Ranking 4 shapes of H₈⁷⁺

Shape I: Sites 1–8 are fixed at (0,0,2), (0,2,0), (1,1,1), (1,3,3), (2,0,0), (2,2,2), (3,1,3) and (3,3,1), in units of 1.8/√3.
Shape II: Sites 1–8 are fixed at (0,1,4), (1,2,3), (2,1,2), (2,3,0), (3,0,3), (3,2,1), (4,3,2) and (5,4,1), in units of 1.8/√3.
Shape III: Sites 1–8 are fixed at (0,2,1), (1,1,2), (2,0,1), (2,2,3), (3,1,0), (3,3,2), (4,2,1) and (5,3,0), in units of 1.8/√3.
Shape IV: Sites 1–8 are fixed at (0,2,3), (1,1,2), (2,0,3), (2,2,1), (3,3,2), (3,5,0), (4,4,1) and (5,3,0), in units of 1.8/√3.
Each site holds a proton. An electron in ℝ³ has H = −½Δ − Σ Zᵢ/rᵢ in atomic units, Zᵢ being the 8 charges and rᵢ its distances to them. How do I, II, III and IV rank by the ground energy E, and by E + U with the nuclear repulsion U?

Bounds are rounded outwards (lower ones down, upper ones up). Differences and the percentage come from the printed bounds.

First, each one's point group, its repulsion, and the upper bound from an atomic orbital exp(−Zᵢrᵢ) on the best site:
I (D₃d): U = 7/1.8 + 12/√8.64 + 6/√11.88 + 3/√20.52 is in [10.3744, 10.3745]. Site 3 feels the potential 4/1.8 + 3/2.94 ≈ 3.24, and gives E ≤ −3.56.
II (C₂): U = 7/1.8 + 8/√8.64 + 5/√11.88 + 3/√20.52 + 4/√25.92 + 1/√46.44 is in [9.6558, 9.6559]. Site 3 feels the potential 3/1.8 + 3/2.94 + 1/4.53 ≈ 2.91, and gives E ≤ −3.26.
III (Cs): U = 8/1.8 + 10/√8.64 + 5/√11.88 + 1/√17.28 + 2/√20.52 + 1/√25.92 + 1/5.4 is in [10.3608, 10.3609]. Site 7 feels the potential 3/1.8 + 2/2.94 + 1/3.45 + 1/4.16 ≈ 2.88, and gives E ≤ −3.24.
IV (C₂h): U = 7/1.8 + 8/√8.64 + 4/√11.88 + 1/√20.52 + 4/√25.92 + 2/5.4 + 2/√37.8 is in [9.4731, 9.4732]. Site 4 feels the potential 2/1.8 + 3/2.94 + 2/3.45 ≈ 2.71, and gives E ≤ −3.11.

By Lieb's monotonicity theorem, E can't fall if none of the 28 distances shrinks. No matching of equal nuclei does that for any two of I, II, III and IV.

Write E = −k²/2. Relative to −½Δ + k²/2, each k/rᵢ has the eigenvalue 1/n on the nth shell of Sturmians (hydrogen orbitals with exponent k) about its site. Raising these to 1/(N+1) past shell N can only strengthen the attraction, and dropping them only weaken it, so finite matrices enclose E (Birman–Schwinger). The table has these enclosures, and how many of the 6 pairs they order.
N | I | II | III | IV | by E | by E+U | time
2 | [−5.67, −2.02] | [−5.66, −1.88] | [−5.66, −1.98] | [−5.66, −1.82] | 0 | 0 | 0.2 s
4 | [−3.95, −3.31] | [−3.78, −2.94] | [−3.83, −3.14] | [−3.70, −2.75] | 0 | 0 | 0.2 s
6 | [−3.843, −3.768] | [−3.60, −3.39] | [−3.68, −3.55] | [−3.46, −3.26] | 4 | 5 | 0.4 s
9 | [−3.826, −3.810] | [−3.560, −3.531] | [−3.653, −3.632] | [−3.420, −3.390] | 6 | 6 | 3.2 s

With the best bounds above, the differences in E are III − I in [0.157, 0.194], II − III in [0.072, 0.122] and IV − II in [0.111, 0.170]. So I < III < II < IV. The widest enclosure is 7.7% of the least difference between I and IV, 0.39. The single orbitals wrongly put II below III. The differences in E + U are II − IV in [0.012, 0.072], I − II in [0.423, 0.469] and III − I in [0.143, 0.181]. So IV < II < I < III. I beats III although its nuclei repel more.